A lower bound worked in full for HMgSeH, (4e, 4o)

The model geometry is planar Cs, with these bond lengths in Å: Mg–Se 2.44; Mg–H1 1.69; Se–H2 1.46. Angles: Se–Mg–H1 180°, H2–Se–Mg 90°. H is the Coulomb Hamiltonian of 4 electrons in the 4 natural orbitals of a ¹A′ CASSCF/cc-pVDZ solution, with 22 inner orbitals (17 a′, 5 a″) kept full.

Orbitals (Cs labels; main atomic weights; outer means beyond the valence shells):
1 (a″): Se 4pπ
2 (a′): on Se; Se 4p 83%
3 (a′): partly outer
4 (a″): outer Se d

With E_pq = Σ_σ a†_pσ a_qσ, and leaving out the constant energy of the nuclei and inner orbitals, H = Σ h_pq E_pq + ½ Σ (pq|rs)(E_pq E_rs − δ_qr E_ps). The integrals below, rounded to whole millihartrees (mEh), define this finite model, whose lower bounds say nothing about the continuum. Those not related to them by permutation symmetry are zero.
h₁₁ = −1415, h₂₂ = −1474, h₃₃ = −912, h₄₄ = −847, h₁₄ = −101, h₂₃ = −110
(11|11) = 397, (22|22) = 403, (33|33) = 390, (44|44) = 384, (11|22) = 354, (11|33) = 354, (11|44) = 369, (22|33) = 386, (22|44) = 374, (33|44) = 363
(12|12) = 25, (13|13) = 32, (14|14) = 66, (23|23) = 90, (24|24) = 64, (34|34) = 16
(11|14) = 31, (11|23) = 24, (12|13) = −6, (12|24) = 17, (12|34) = 10, (13|24) = −15, (13|34) = 1, (14|22) = 43, (14|23) = 51, (14|33) = 28, (14|44) = 34, (22|23) = 56, (23|33) = 40, (23|44) = 31, (24|34) = 3

Enclose its lowest singlet energy E by a trial state and a certificate short enough to check.

Energy bounds are rounded outwards (lower ones down, upper ones up), and floors on eigenvalues and the certificate's constant are rounded down. Gaps come from the printed energies.

The determinant Φ with occupations |2200⟩ has E₀ = 2h₁₁ + 2h₂₂ + (11|11) + (22|22) + 4(11|22) − 2(12|12) = −3612. These orthogonal functions have its spin:
E₃₂E₄₁Φ, with squared norm 4 and coupling to Φ −2(13|24) + 4(14|23) = 234
E₃₂²Φ/2, with coupling to Φ (23|23) = 90, lies −2h₂₂ + 2h₃₃ − (22|22) + (33|33) − 4(11|22) + 4(11|33) + 2(12|12) − 2(13|13) = 1097 above it
E₄₂²Φ/2, with coupling to Φ (24|24) = 64
E₄₁²Φ/2, with coupling to Φ (14|14) = 66
E₃₁²Φ/2, with coupling to Φ (13|13) = 32
On Φ and these, H − E₀ has the lower triangle [0; 234, 5006; 90, 184, 1097; 64, 10, 16, 1213; 66, 184, 0, 25, 1125; 32, 10, 25, 0, 16, 997]. The coefficients 1, −0.04, −0.07, −0.05, −0.05, −0.03 give E ≤ −3612 − 23.8924/1.0172 ≤ −3635.48. Full CI, which is numerically exact, gives E ≤ −3635.979, so the correlation energy E₀ − E is 23.979 mEh.

On 4 electrons, H is a sum over pairs of K = (h + h′)/3 + v, where h and h′ act on the pair's two electrons and v is their repulsion. A singlet has on average 3 singlet and 3 triplet pairs. Each costs at least K's lowest eigenvalue for its spin (the D condition). The normalized pair 11 has 2×(−1415)/3 + 397 = −546.3, and 12 has (−1415 − 1474)/3 + 354 ± 25. Here are K's blocks, as rounded lower triangles, each with a floor on its eigenvalues that was proved by exact elimination.
Singlet 11, 14, 22, 23, 33, 44: [−546.3; −3.8, −319.0; 25.0, 24.0, −579.7; −8.5, −5.0, 27.3, −319.3; 32.0, 1.4, 90.0, 4.7, −218.0; 66.0, 0.5, 64.0, 4.2, 16.0, −180.7] ≥ −614.5
Singlet 12, 13, 24, 34: [−584.0; −18.7, −389.7; 26.3, 61.0, −335.7; 36.0, −4.7, −2.7, −207.3] ≥ −593.3
Triplet 12, 13, 24, 34: [−634.0; −6.7, −453.7; 7.7, −41.0, −463.7; −66.0, 6.7, −8.7, −239.3] ≥ −645.1
Triplet 14, 23: [−451.0; 25.0, −499.3] ≥ −510.0
So E ≥ −3×614.5 − 3×645.1 = −3778.8, a gap of 596% of the correlation energy.

Holes give the Q condition. The full shell has the Fock elements F₁₁ = −1415 + 397 + 2×354 − 25 + 2×354 − 32 + 2×369 − 66 = 1013, F₂₂ = −1474 + 403 + 2×354 − 25 + 2×386 − 90 + 2×374 − 64 = 978, F₃₃ = −912 + 390 + 2×354 − 32 + 2×386 − 90 + 2×363 − 16 = 1546, F₄₄ = −847 + 384 + 2×369 − 66 + 2×374 − 64 + 2×363 − 16 = 1603, F₁₄ = 88 and F₂₃ = 99, and the energy tr(h + F) = 492. Its 4 holes have −F for h and the same repulsion, and form 3 singlet and 3 triplet pairs.
Singlet 11, 14, 22, 23, 33, 44: [−278.3; 2.4, −437.0; 25.0, 24.0, −249.0; −8.5, −5.0, 32.5, −365.3; 32.0, 1.4, 90.0, 9.9, −640.7; 66.0, 6.6, 64.0, 4.2, 16.0, −684.7] ≥ −703.0
Singlet 12, 13, 24, 34: [−284.7; −15.0, −467.0; 30.7, 61.0, −422.3; 36.0, −0.3, 1.0, −670.7] ≥ −674.1
Triplet 12, 13, 24, 34: [−334.7; −3.0, −531.0; 3.3, −41.0, −550.3; −66.0, 2.3, −5.0, −702.7] ≥ −714.3
Triplet 14, 23: [−569.0; 25.0, −545.3] ≥ −584.9
So E ≥ 492 − 3×703.0 − 3×714.3 = −3759.9, a gap of 517%.

Subtracting squares first does better. Let γ_pq = ⟨E_pq⟩ and Γ_pq,rs = Σ_στ ⟨a†_pσ a†_qτ a_sτ a_rσ⟩ = Γ_qp,sr = Γ_rs,pq in a real state, so that ⟨H⟩ = Σ h_pq γ_pq + ½ Σ (pr|qs) Γ_pq,rs. ‖B‖² is ⟨B†B⟩ summed over any spin components, and P†_pq = a†_p↑a†_q↓ + a†_q↑a†_p↓ (one term if p = q).
s₁ = ‖P†₁₂ + 0.18P†₂₄ − 0.06P†₁₃‖² = 2.072 − 1.0036γ₁₁ − 1.0324γ₂₂ − 0.0036γ₃₃ − 0.0324γ₄₄ − 0.36γ₁₄ + 0.12γ₂₃ + Γ₁₂,₁₂ + Γ₁₂,₂₁ + 0.0036Γ₁₃,₁₃ + 0.0036Γ₁₃,₃₁ + 0.0324Γ₂₄,₂₄ + 0.0324Γ₂₄,₄₂ − 0.12Γ₁₂,₁₃ + 0.36Γ₁₂,₂₄ − 0.12Γ₁₂,₃₁ + 0.36Γ₁₂,₄₂ − 0.0216Γ₁₃,₂₄ − 0.0216Γ₁₃,₄₂
s₂ = ‖E₂₃ + 0.9E₁₄ + 0.17E₃₂ + 0.14E₄₁‖² = 0.0196γ₁₁ + 0.0289γ₂₂ + γ₃₃ + 0.81γ₄₄ + 0.8296Γ₁₄,₄₁ + 1.0289Γ₂₃,₃₂ + 0.252Γ₁₁,₄₄ + 0.586Γ₁₂,₄₃ + 1.8476Γ₁₃,₄₂ + 0.34Γ₂₂,₃₃
s₃ = ‖P†₂₃ + 0.77P†₁₄ + 0.6P†₂₂ − 0.23P†₁₁‖² = 3.5987 − 0.6458γ₁₁ − 1.36γ₂₂ − γ₃₃ − 0.5929γ₄₄ + 0.3542γ₁₄ − 1.2γ₂₃ + 0.02645Γ₁₁,₁₁ + 0.5929Γ₁₄,₁₄ + 0.5929Γ₁₄,₄₁ + 0.18Γ₂₂,₂₂ + Γ₂₃,₂₃ + Γ₂₃,₃₂ − 0.3542Γ₁₁,₁₄ − 0.138Γ₁₁,₂₂ − 0.46Γ₁₁,₂₃ + 0.924Γ₁₄,₂₂ + 1.54Γ₁₄,₂₃ + 1.54Γ₁₄,₃₂ + 1.2Γ₂₂,₂₃
s₄ = ‖P†₁₁ + 0.62P†₂₂ + 0.11P†₄₄ + 0.09P†₃₃‖² = 1.4046 − γ₁₁ − 0.3844γ₂₂ − 0.0081γ₃₃ − 0.0121γ₄₄ + 0.5Γ₁₁,₁₁ + 0.1922Γ₂₂,₂₂ + 0.00405Γ₃₃,₃₃ + 0.00605Γ₄₄,₄₄ + 0.62Γ₁₁,₂₂ + 0.09Γ₁₁,₃₃ + 0.11Γ₁₁,₄₄ + 0.0558Γ₂₂,₃₃ + 0.0682Γ₂₂,₄₄ + 0.0099Γ₃₃,₄₄
s₅ = ‖P†₁₁ + 0.34P†₁₄ − 0.24P†₂₂ + 0.11P†₂₃‖² = 1.313 − 1.1156γ₁₁ − 0.0697γ₂₂ − 0.0121γ₃₃ − 0.1156γ₄₄ − 0.68γ₁₄ + 0.0528γ₂₃ + 0.5Γ₁₁,₁₁ + 0.1156Γ₁₄,₁₄ + 0.1156Γ₁₄,₄₁ + 0.0288Γ₂₂,₂₂ + 0.0121Γ₂₃,₂₃ + 0.0121Γ₂₃,₃₂ + 0.68Γ₁₁,₁₄ − 0.24Γ₁₁,₂₂ + 0.22Γ₁₁,₂₃ − 0.1632Γ₁₄,₂₂ + 0.0748Γ₁₄,₂₃ + 0.0748Γ₁₄,₃₂ − 0.0528Γ₂₂,₂₃
s₆ = ‖E₂₄ − 0.69E₁₃ + 0.1E₄₂ − 0.05E₃₁‖² = 0.0025γ₁₁ + 0.01γ₂₂ + 0.4761γ₃₃ + γ₄₄ + 0.4786Γ₁₃,₃₁ + 1.01Γ₂₄,₄₂ + 0.069Γ₁₁,₃₃ − 0.238Γ₁₂,₃₄ − 1.39Γ₁₄,₃₂ + 0.2Γ₂₂,₄₄
s₇ = ‖P†₂₂ − 0.63P†₁₁ + 0.07P†₃₃ + 0.04P†₄₄‖² = 1.4034 − 0.3969γ₁₁ − γ₂₂ − 0.0049γ₃₃ − 0.0016γ₄₄ + 0.19845Γ₁₁,₁₁ + 0.5Γ₂₂,₂₂ + 0.00245Γ₃₃,₃₃ + 0.0008Γ₄₄,₄₄ − 0.63Γ₁₁,₂₂ − 0.0441Γ₁₁,₃₃ − 0.0252Γ₁₁,₄₄ + 0.07Γ₂₂,₃₃ + 0.04Γ₂₂,₄₄ + 0.0028Γ₃₃,₄₄
s₈ = ‖P†₂₄ − 0.58P†₁₃ − 0.21P†₁₂‖² = 2.761 − 0.3805γ₁₁ − 1.0441γ₂₂ − 0.3364γ₃₃ − γ₄₄ + 0.42γ₁₄ − 0.2436γ₂₃ + 0.0441Γ₁₂,₁₂ + 0.0441Γ₁₂,₂₁ + 0.3364Γ₁₃,₁₃ + 0.3364Γ₁₃,₃₁ + Γ₂₄,₂₄ + Γ₂₄,₄₂ + 0.2436Γ₁₂,₁₃ − 0.42Γ₁₂,₂₄ + 0.2436Γ₁₂,₃₁ − 0.42Γ₁₂,₄₂ − 1.16Γ₁₃,₂₄ − 1.16Γ₁₃,₄₂

In ⟨H⟩ − 100.6s₁ − 157s₂ − 45s₃ − 169.9s₄ − 40s₅ − 168s₆ − 105.1s₇ − 9s₈, these coefficients change:
constant: −2.072×100.6 − 3.5987×45 − 1.4046×169.9 − 1.313×40 − 1.4034×105.1 − 2.761×9 ≥ −833.9
γ₁₁: −1415 + 1.0036×100.6 − 0.0196×157 + 0.6458×45 + 169.9 + 1.1156×40 − 0.0025×168 + 0.3969×105.1 + 0.3805×9 ≈ −1028.81
γ₂₂: −1474 + 1.0324×100.6 − 0.0289×157 + 1.36×45 + 0.3844×169.9 + 0.0697×40 − 0.01×168 + 105.1 + 1.0441×9 ≈ −1132.56
γ₃₃: −912 + 0.0036×100.6 − 157 + 45 + 0.0081×169.9 + 0.0121×40 − 0.4761×168 + 0.0049×105.1 + 0.3364×9 ≈ −1098.22
γ₄₄: −847 + 0.0324×100.6 − 0.81×157 + 0.5929×45 + 0.0121×169.9 + 0.1156×40 − 168 + 0.0016×105.1 + 9 ≈ −1096.38
γ₁₄: −202 + 0.36×100.6 − 0.3542×45 + 0.68×40 − 0.42×9 ≈ −158.3
γ₂₃: −220 − 0.12×100.6 + 1.2×45 − 0.0528×40 + 0.2436×9 ≈ −177.99
Γ₁₁,₁₁: 198.5 − 0.02645×45 − 0.5×169.9 − 0.5×40 − 0.19845×105.1 ≈ 71.5
Γ₁₂,₁₂: 354 − 100.6 − 0.0441×9 ≈ 253
Γ₁₂,₂₁: 25 − 100.6 − 0.0441×9 ≈ −76
Γ₁₃,₁₃: 354 − 0.0036×100.6 − 0.3364×9 ≈ 350.61
Γ₁₃,₃₁: 32 − 0.0036×100.6 − 0.4786×168 − 0.3364×9 ≈ −51.79
Γ₁₄,₁₄: 369 − 0.5929×45 − 0.1156×40 ≈ 337.7
Γ₁₄,₄₁: 66 − 0.8296×157 − 0.5929×45 − 0.1156×40 ≈ −95.55
Γ₂₂,₂₂: 201.5 − 0.18×45 − 0.1922×169.9 − 0.0288×40 − 0.5×105.1 ≈ 107.04
Γ₂₃,₂₃: 386 − 45 − 0.0121×40 ≈ 340.52
Γ₂₃,₃₂: 90 − 1.0289×157 − 45 − 0.0121×40 ≈ −117.02
Γ₂₄,₂₄: 374 − 0.0324×100.6 − 9 ≈ 361.74
Γ₂₄,₄₂: 64 − 0.0324×100.6 − 1.01×168 − 9 ≈ −117.94
Γ₃₃,₃₃: 195 − 0.00405×169.9 − 0.00245×105.1 ≈ 194.05
Γ₄₄,₄₄: 192 − 0.00605×169.9 − 0.0008×105.1 ≈ 190.89
Γ₁₁,₁₄: 62 + 0.3542×45 − 0.68×40 ≈ 50.74
Γ₁₁,₂₂: 25 + 0.138×45 − 0.62×169.9 + 0.24×40 + 0.63×105.1 ≈ 1.69
Γ₁₁,₂₃: −12 + 0.46×45 − 0.22×40 = −0.1
Γ₁₁,₃₃: 32 − 0.09×169.9 − 0.069×168 + 0.0441×105.1 ≈ 9.75
Γ₁₁,₄₄: 66 − 0.252×157 − 0.11×169.9 + 0.0252×105.1 ≈ 10.4
Γ₁₂,₁₃: 48 + 0.12×100.6 − 0.2436×9 ≈ 57.88
Γ₁₂,₂₄: 34 − 0.36×100.6 + 0.42×9 ≈ 1.56
Γ₁₂,₃₁: −12 + 0.12×100.6 − 0.2436×9 ≈ −2.12
Γ₁₂,₃₄: −30 + 0.238×168 ≈ 9.98
Γ₁₂,₄₂: 86 − 0.36×100.6 + 0.42×9 ≈ 53.56
Γ₁₂,₄₃: 102 − 0.586×157 ≈ 10
Γ₁₃,₂₄: 20 + 0.0216×100.6 + 1.16×9 ≈ 32.61
Γ₁₃,₄₂: 102 + 0.0216×100.6 − 1.8476×157 + 1.16×9 ≈ −175.46
Γ₁₄,₂₂: 34 − 0.924×45 + 0.1632×40 ≈ −1.05
Γ₁₄,₂₃: 20 − 1.54×45 − 0.0748×40 ≈ −52.29
Γ₁₄,₃₂: −30 − 1.54×45 − 0.0748×40 + 1.39×168 ≈ 131.23
Γ₂₂,₂₃: 112 − 1.2×45 + 0.0528×40 ≈ 60.11
Γ₂₂,₃₃: 90 − 0.34×157 − 0.0558×169.9 − 0.07×105.1 ≈ 19.78
Γ₂₂,₄₄: 64 − 0.0682×169.9 − 0.2×168 − 0.04×105.1 ≈ 14.61
Γ₃₃,₄₄: 16 − 0.0099×169.9 − 0.0028×105.1 ≈ 14.02
Sharing each, unrounded, among its equal moments gives new integrals, and a new K.
Singlet 11, 14, 22, 23, 33, 44: [−542.87; −1.43, −466.25; 1.69, −0.74, −540.96; −0.07, 39.47, 0.55, −520.10; 9.75, 1.41, 19.78, 14.62, −344.04; 10.40, 10.77, 14.61, 4.24, 14.02, −349.15] ≥ −543.92
Singlet 12, 13, 24, 34: [−543.45; −1.79, −410.19; 1.18, −71.42, −499.18; 9.99, 2.62, 4.33, −352.53] ≥ −544.01
Triplet 12, 13, 24, 34: [−391.46; 0.33, −306.61; 0.38, 104.04, −263.30; −0.01, −0.62, −1.67, −384.53] ≥ −391.47
Triplet 14, 23: [−275.15; −91.76, −286.06] ≥ −372.53
So E ≥ −833.9 − 3×544.01 − 3×391.47 = −3640.34, a gap of 18%, and with the short trial state −3640.34 ≤ E ≤ −3635.48.

What each square buys, with the weights optimized afresh each time:
square | E ≥ with those up to it | E ≥ with all but it
s₁ | −3756.8 | −3689.2
s₂ | −3736.2 | −3699.7
s₃ | −3716.7 | −3656.2
s₄ | −3692.5 | −3711.4
s₅ | −3673.9 | −3646.4
s₆ | −3660.2 | −3663.4
s₇ | −3641.2 | −3660.2
s₈ | −3640.0 | −3641.2

A semidefinite program over all squares of aa, a†a† and a†a (DQG) certifies −3636.450 (a gap of 2.0%, in 0.02 s). Adding T1 and T2′, the sums of two squares of cubic operators whose three-electron terms cancel, gives −3635.980 (exact but for rounding).